The spin of five strongly repelling electrons on a seven-site cluster with 14 bonds

The seven sites have one orbital each, and the 14 bonds are 1–2–…–7, 1–5, 1–7, 2–5, 2–6, 3–6, 3–7, 4–6 and 4–7. The Hamiltonian is H = −t Σ hᵢⱼ + U Σ nᵢ↑nᵢ↓, where hᵢⱼ = Σσ (c†ᵢσ cⱼσ + h.c.) hops along a bond. Here t = 1, so energies are in units of t.

This finite Hubbard model holds five electrons, and E(S) is its lowest energy with total spin S. Which spin does the ground state have at large U, and from which U on can that be proved?

Each U that suffices for the proof is rounded up, as are bounds marked ≤. Ratios come from the printed numbers.

The one-electron levels are −4.0732, −1.0599, −0.1926, 0, 1.0636, 2 and 2.2621. The fully polarized state fills the lowest five, for an energy of −4.2621 at any U. Let T be the hopping, P project on states with no doubly occupied site, and Q = 1 − P. At U = ∞ only PTP is left.

S | multiplets in P | in Q | lowest of T | lowest of PTP
1/2 | 105 | 385 | −10.4588 | −5.1236
3/2 | 84 | 140 | −9.3989 | −5.2382
5/2 | 21 | 0 | −4.2621 | −4.2621

The quartet wins at U = ∞, and since that state feels no repulsion, its energy E* ≈ −5.2382 is an upper bound at every U. For another spin, let γ be the height of PTP above E*, and κ the depth of T below E*, so that Q(H − E*)Q ≥ U − κ. With B = QTP, the Schur complement shows that this spin lies above E* once U > κ + ‖B(PTP − E*)⁻¹B†‖, and more crudely once U > κ + ‖B‖²/γ. For S = 1/2 the crude value is about 5.2206 + 24.55/0.1146. Keeping all of QHQ gives the exact U at which the spin passes E*. Each value is rounded up and verified (0.1 s in all), and covers every larger U. S = 5/2 has no states in Q, and stays above E*.

S | κ | γ | ‖B‖² | U that suffices: crude | with the resolvent | with all of QHQ
1/2 | 5.2206 | 0.1146 | 24.55 | 220 | 204 | 197

So the ground state is a quartet for every U ≥ 197. The crude test asks for 1.12 times that, and the resolvent for 1.04 times. The quartet's own energy is lower at finite U, and an upper bound found at one U holds for all smaller U. Using it in place of E* extends the proof a step at a time.

from U | E(3/2) ≤ | first other spin to reach it | proved down to U
197 | −5.3278 | 1/2 | 110
110 | −5.3976 | 1/2 | 80.8
80.8 | −5.4539 | 1/2 | 66.6
66.6 | −5.4986 | 1/2 | 58.4
58.4 | −5.5340 | 1/2 | 53.1
53.1 | −5.5625 | 1/2 | 49.5
49.5 | −5.5851 | 1/2 | 46.9
46.9 | −5.6036 | 1/2 | 45

Together these prove S = 3/2 for all U ≥ 45, where we stop. Uncertified values of E(S) − E*, for the spins that depend on U, are:

U | S = 1/2 | S = 3/2
5 | −2.595 | −2.264
10 | −1.634 | −1.440
20 | −0.889 | −0.808
50 | −0.320 | −0.344
100 | −0.108 | −0.175
200 | 0.002 | −0.088
500 | 0.069 | −0.036

Other electron numbers N < 7 go the same way.

N | E* | other S | κ | γ | ‖B‖² | U with the resolvent | with all of QHQ
2 | −6.7998 (S = 0) | 1 | −1.6667 | 1.6667 | 0.00 | 0 | 0
3 | −6.8619 (S = 1/2) | 3/2 | −1.5362 | 1.5362 | 0.00 | 0 | 0
4 | −6.3574 (S = 0) | 1 | 3.0415 | 0.0451 | 19.50 | 361 | 354
4 | the same | 2 | −1.0317 | 1.0317 | 0.00 | 0 | 0
6 | −3.1629 (S = 0) | 1 | 7.2959 | 0.0632 | 24.22 | 350 | 341
6 | the same | 2 | 5.1724 | 0.2652 | 17.11 | 67.8 | 61.9
6 | the same | 3 | −0.9008 | 0.9008 | 0.00 | 0 | 0